The 2pσ level of NeH¹⁰⁺ at R = 0.3 bohr

An electron in ℝ³ has H = −½Δ − 10/r_A − 1/r_B in atomic units, with A and B fixed 0.3 apart. In ξ = (r_A+r_B)/0.3 and η = (r_B−r_A)/0.3, 2pσ has axial angular momentum m = 0, no node in ξ and one node in η. We enclose the 2pσ eigenvalue E.

Bounds are rounded outwards (lower ones down, upper ones up). Gaps and percentages come from the printed numbers, unless stated otherwise.

At R = 0 the level is the 2p state of charge 11, at −121/8. 1sσ and 2pσ never cross, so at large R they end at −50 (n = 1 on A) and −25/2 (n = 2 on A), 2pσ with parabolic numbers n₁ = 0, n₂ = 1.

With E = −(200/9)p², 2r_Ar_B(H−E) splits into
X = −∂(ξ²−1)∂ + p²(ξ²−1) − 3.3ξ on ξ > 1 and Y = −∂(1−η²)∂ + p²(1−η²) − 2.7η on |η| < 1.
Let α be X's lowest eigenvalue, and β Y's second. Both grow with p, and they cancel at the p of 2pσ. So any p and λ with α ≥ λ ≥ −β prove E ≥ −(200/9)p², and the reverse inequalities prove the reverse.

For a lower bound take p = 0.845 and λ = −2.82, and put ν = 3.3/2p = 330/169 and x = 1.69(ξ−1). Expand in Laguerre functions, f = e^(−x/2) Σ cₖLₖ(x). X is the diagonal 3.38(k+1/2) − ν(ν−1) − 3.3, plus D†D with D = x d/dx + x/2 − 161/169. D†D is a sum of squares that link neighbouring k. Dropping the squares that reach k ≥ 2 can only lower X + 2.82. It leaves a diagonal tail ≥ 6.10 and this form, exact in the proof and rounded here:
−0.6502c₀² + 2.730c₁² + (0.9527c₀ + c₁)².
Gaussian elimination, here and below on the exact form, gives the pivots 0.257 (c₀), 0.203 (c₁). Each negative one counts an eigenvalue under λ, and with no negative pivot, α ≥ −2.82.

On series Σ (2l+1)uₗPₗ(η) of Legendre polynomials, Y − 2.82 has the form Σ [(2l+1)(l²+l−5.52)uₗ² + 2.7(l+1)(uₗ−uₗ₊₁)² + 0.714025(l+1)(l+2)(uₗ−uₗ₊₂)²/(2l+3)]. Dropping the squares that reach l ≥ 5 leaves a tail ≥ 24.48 and this symmetric 5×5 band matrix:
l | diagonal | to l+1 | to l+2 | pivot
0 | −2.344 | −2.7 | −0.4760 | −2.34
1 | −1.603 | −5.4 | −0.8568 | 1.51
2 | 17.60 | −8.1 | −1.224 | 2.08
3 | 65.12 | −10.8 | – | 7.84
4 | 142.3 | – | – | 104
With one negative pivot, β ≥ 2.82 and E ≥ −(200/9)(0.845)² ≥ −15.87.

For an upper bound keep every square, but set the coefficients with k ≥ 2 or l ≥ 5 to zero, which can only raise α and β. At p = 0.84, λ = −2.83 and ν = 55/28, X + 2.83 gives
−0.6841c₀² + 2.676c₁² + (0.9643c₀ + c₁)² + (−0.03571c₁)²,
which is about −0.10 at (c₀, c₁) = (4, −1), so α < −2.83. Y − 2.83 gives Σ [(2l+1)(l²+l−5.53)uₗ² + 2.7(l+1)(uₗ−uₗ₊₁)² + 0.7056(l+1)(l+2)(uₗ−uₗ₊₂)²/(2l+3)]:
l | diagonal | to l+1 | to l+2 | pivot
0 | −2.360 | −2.7 | −0.4704 | −2.36
1 | −1.643 | −5.4 | −0.8467 | 1.45
2 | 17.53 | −8.1 | −1.210 | 1.28
3 | 66.60 | −10.8 | – | −27.5
4 | 157.7 | – | – | 173
With 2 negative pivots, β < 2.83 and E < −15.68.

Keeping N Laguerre and L Legendre terms, and tuning p, gives these bounds on E. The spreads are the distances between the two bounds on α, and on β, at the true p.
N | L | α spread | β spread | lower | upper | gap/(−E) | time
0 | 0 | – | – | −83.4 | none | – | 5 ms
2 | 3 | 0.0001 | 0.4 | −18.0 | −15.5 | 16% | 5 ms
2 | 5 | 0.0001 | 0.0009 | −15.7774 | −15.7717 | 0.036% | 6 ms
3 | 7 | 4×10⁻⁶ | 1×10⁻⁷ | −15.772033 | −15.772009 | 0.00015% | 7 ms
4 | 7 | 4×10⁻⁷ | 1×10⁻⁷ | −15.7720203 | −15.7720175 | 1.8×10⁻⁵% | 6 ms
5 | 9 | 5×10⁻⁸ | <10⁻¹¹ | −15.77201859 | −15.77201831 | 1.8×10⁻⁶% | 8 ms
The first row, with no squares, solves 2p + 1.65/p − 2.7225/p² = 4. With long cuts but one whole group of squares omitted, the bound is −54.2 without 2.7(1−η) (244% too low), −18.8 without D†D (19% too low) and −18.7 without p²(1−η²) (19% too low).

Uncertified, the eigenfunctions of X and Y for 2pσ have ⟨ξ⟩ = 1.955, ⟨ξ²⟩ = 4.557, ⟨η⟩ = −0.231 and ⟨η²⟩ = 0.442. So ⟨1/r_A⟩ = (20/3)(1.955 − 0.231)/(4.557 − 0.442) = 2.79, ⟨1/r_B⟩ = (20/3)(1.955 + 0.231)/(4.557 − 0.442) = 3.54. Their unrounded values give ⟨−½Δ⟩ = 15.7 and, by the virial theorem, dE/dR = 0.22.

Changing the number of ξ nodes from 0, cuts that reach a gap of 0.01% before rounding give:
level | ξ, η nodes | p | N | L | E
2pσ | 0, 1 | 0.84 | 2 | 6 | [−15.773, −15.771]
3pσ | 1, 1 | 0.56 | 3 | 6 | [−6.8811, −6.8807]
4pσ | 2, 1 | 0.42 | 8 | 5 | [−3.8440, −3.8438]
5pσ | 3, 1 | 0.33 | 15 | 5 | [−2.4511, −2.4510]
6pσ | 4, 1 | 0.28 | 28 | 5 | [−1.6983, −1.6982]
Written as −121/(2(n−δ)²), their midpoints have the quantum defects δ ≈ 0.041, 0.035, 0.033, 0.032 and 0.031.